Ten spin-½ electrons on Haldane's sphere at 2l = 9 with softened Coulomb repulsion in graphene's n = 1 level, total spin 0

N = 10 spin-½ electrons share the 10 orbitals of one Landau level on a sphere, a finite shell with l = 9/2. That is the value 2l = N − 1 of the ferromagnetic ν = 1 state. With n_m the number of pairs of angular momentum 2l − m (spin triplets for odd m, singlets otherwise), and Haldane's pseudopotentials V_m as coefficients,
H = 0.2852 n₀ + 0.2676 n₁ + 0.2534 n₂ + 0.2421 n₃ + 0.233 n₄ + 0.226 n₅ + 0.2207 n₆ + 0.2169 n₇ + 0.2145 n₈ + 0.2133 n₉.
These are the rounded values for 1/√(r² + 9) (in units of e²/εℓ) in graphene's n = 1 level (equal parts of n = 0 and n = 1), with r the chord in magnetic lengths ℓ and radius √4. There is no neutralizing background. Bound the lowest energy E with total spin S = 0.

After allowing for any numerical error, bounds are rounded outwards (lower ones down, upper ones up), and the certificate's constant down. Gaps come from the printed numbers.

The 10 numbers n_m ≥ 0 sum to 45, of which S(S + 1)/2 + 3N(N − 2)/8 = 30 are triplets. Spread evenly over the pair states they give 11.1625, the mean energy of all 19,404 states with S = S_z = 0. The best S = 0 vector in 3,656 occupation states (2 s) gives E ≤ 11.0329. Gaps to the upper bound are given as shares of the 0.1296 gained below that mean.

Minimizing ⟨H⟩ over mean n_m, under conditions that every state obeys, bounds E from below. The rank-k density multipole has the square G_k = 10 + 2 Σ R_k(m) n_m ≥ 0, where the 6j symbol in R_k(m) = 10(−1)^m{9/2 9/2 9−m; 9/2 9/2 k} makes it a polynomial in x = (9 − m)(10 − m)/49.5 − 1: R₁ = x, R₂ = (99 x² + 2 x − 33)/64. The spin density gives G′_k = 30 + 2 (Σ_triplet − 3 Σ_singlet) R_k n_m ≥ 0.
With G₁ alone, the minimum 10.9698 has n₂ = 135/13, n₃ = 30 and n₄ = 60/13, where R₁ ≈ 0.131, −0.152, −0.394 and G₁ = 0.
With G₁ and G₂ alone, the minimum 11.0269 has n₁ = 344/33, n₂ = 15, n₃ = 68/9 and n₇ ≈ 12.02, where R₂ ≈ −0.182, −0.485, −0.485, 0.652 and G₁ = G₂ = 0.
With G₁, …, G₃ alone, the minimum 11.0271 has n₁ ≈ 14.95, n₂ = 231/26, n₄ = 159/26, n₅ = 123/13 and n₇ = 123/22, where R₃ ≈ −0.490, −0.261, 0.451, 0.404, −0.348 and G₁ = G₂ = G₃ = 0.
With G₁, …, G₄ alone, the minimum 11.0274 has n₀ ≈ 1.01, n₁ ≈ 10.88, n₂ ≈ 13.99, n₅ ≈ 15.86, n₇ ≈ 0.810 and n₉ = 159/65, where R₄ ≈ 0.126, −0.434, 0.258, −0.408, 0.015, 1.000 and G₁ = G₂ = G₃ = G₄ = 0.
Each row gives the bound, and the multipole that its minimum violates most (relative to its constant term), both from unrounded n_m.
conditions | E ≥ | gap | worst multipole | time
G_k, k ≤ 1 | 10.9698 | 49% | G₂ = −32 | <1 ms
G_k, k ≤ 2 | 11.0269 | 4.6% | G₃ = −14 | 1 ms
G_k, k ≤ 3 | 11.0271 | 4.5% | G₄ = −6.2 | 1 ms
G_k, k ≤ 4 | 11.0274 | 4.2% | G′₅ = −16 | 2 ms
all G_k, G′_k | 11.0274 | 4.2% | all ≥ 0 | 6 ms
Onsager's choice, subtracting the potential's own multipole expansion, gives 11.0261 (gap 5.2%).

A rounded certificate for the full linear program subtracts
0.02023 G₁ + 0.00191 G₂ + 0.00008 G₃ + 0.00004 G₄ + 0.00005 (triplets − 30)
from H, leaving the constant −0.221100 and pair energies ≥ 0.249955. So E ≥ 45·0.249955 − 0.221100 ≥ 11.0268. The best trial state's excess of 0.0061 over that sits, by unrounded values, in G₂ (47%), G₁ (27%), G₃ (8%), G₄ (5%) and n₆ (3%), with the other 10% in smaller terms. The unrounded certificate, which isn't printed, proves the stronger 11.0274.

For cubic O, O†O + OO† has no three-body part, so it constrains the n_m too. Its positivity for O = a†a†a† (T1: 22 blocks up to 3×3, 50 ms) gives 11.0280 (gap 3.8%). Adding O = a†a†a (T2: 27 blocks up to 10×10, 0.1 s) gives 11.0289 (gap 3.1%). In all, 11.0289 ≤ E ≤ 11.0329, with the lower bound from the run with T2, whose own certificate isn't printed.

The mean n_m at each optimum, and the structure factor from all the unrounded n_m (uncertified):
m | x | spread evenly | linear program | + T1, T2 | best trial
0 | 0.82 | 5.18 | 0.54 | 1.35 | 2.80
1 | 0.45 | 11.33 | 13.34 | 13.36 | 10.18
2 | 0.13 | 4.09 | 9.79 | 3.99 | 5.66
3 | −0.15 | 8.67 | 0.94 | 8.61 | 9.65
4 | −0.39 | 3.00 | 4.67 | 5.09 | 3.39
5 | −0.60 | 6.00 | 11.82 | 5.12 | 6.26
6 | −0.76 | 1.91 | 0 | 3.18 | 2.21
7 | −0.88 | 3.33 | 1.17 | 2.44 | 3.27
8 | −0.96 | 0.82 | 0 | 1.38 | 0.95
9 | −1.00 | 0.67 | 2.73 | 0.47 | 0.63
G_k/10 for k = 1, …, 9, linear program: 0, 0, 0, 0, 0.40, 2.70, 0.46, 0.72, 0.07.
+ T1, T2: 0.00, 0.04, 0.34, 0.31, 0.36, 0.56, 0.73, 0.85, 0.95.
Best trial: 0.01, 0.15, 0.59, 0.76, 0.74, 0.65, 0.60, 0.61, 0.65.

The same conditions, spin by spin:
S | E ≥ | E ≤
0 | 11.0289 | 11.0329
1 | 11.0288 | 11.0307
2 | 11.0287 | 11.0309
3 | 11.0286 | 11.0295
4 | 11.0285 | 11.0304
5 | 11.0282 | 11.0284
So the ground state has S = 5.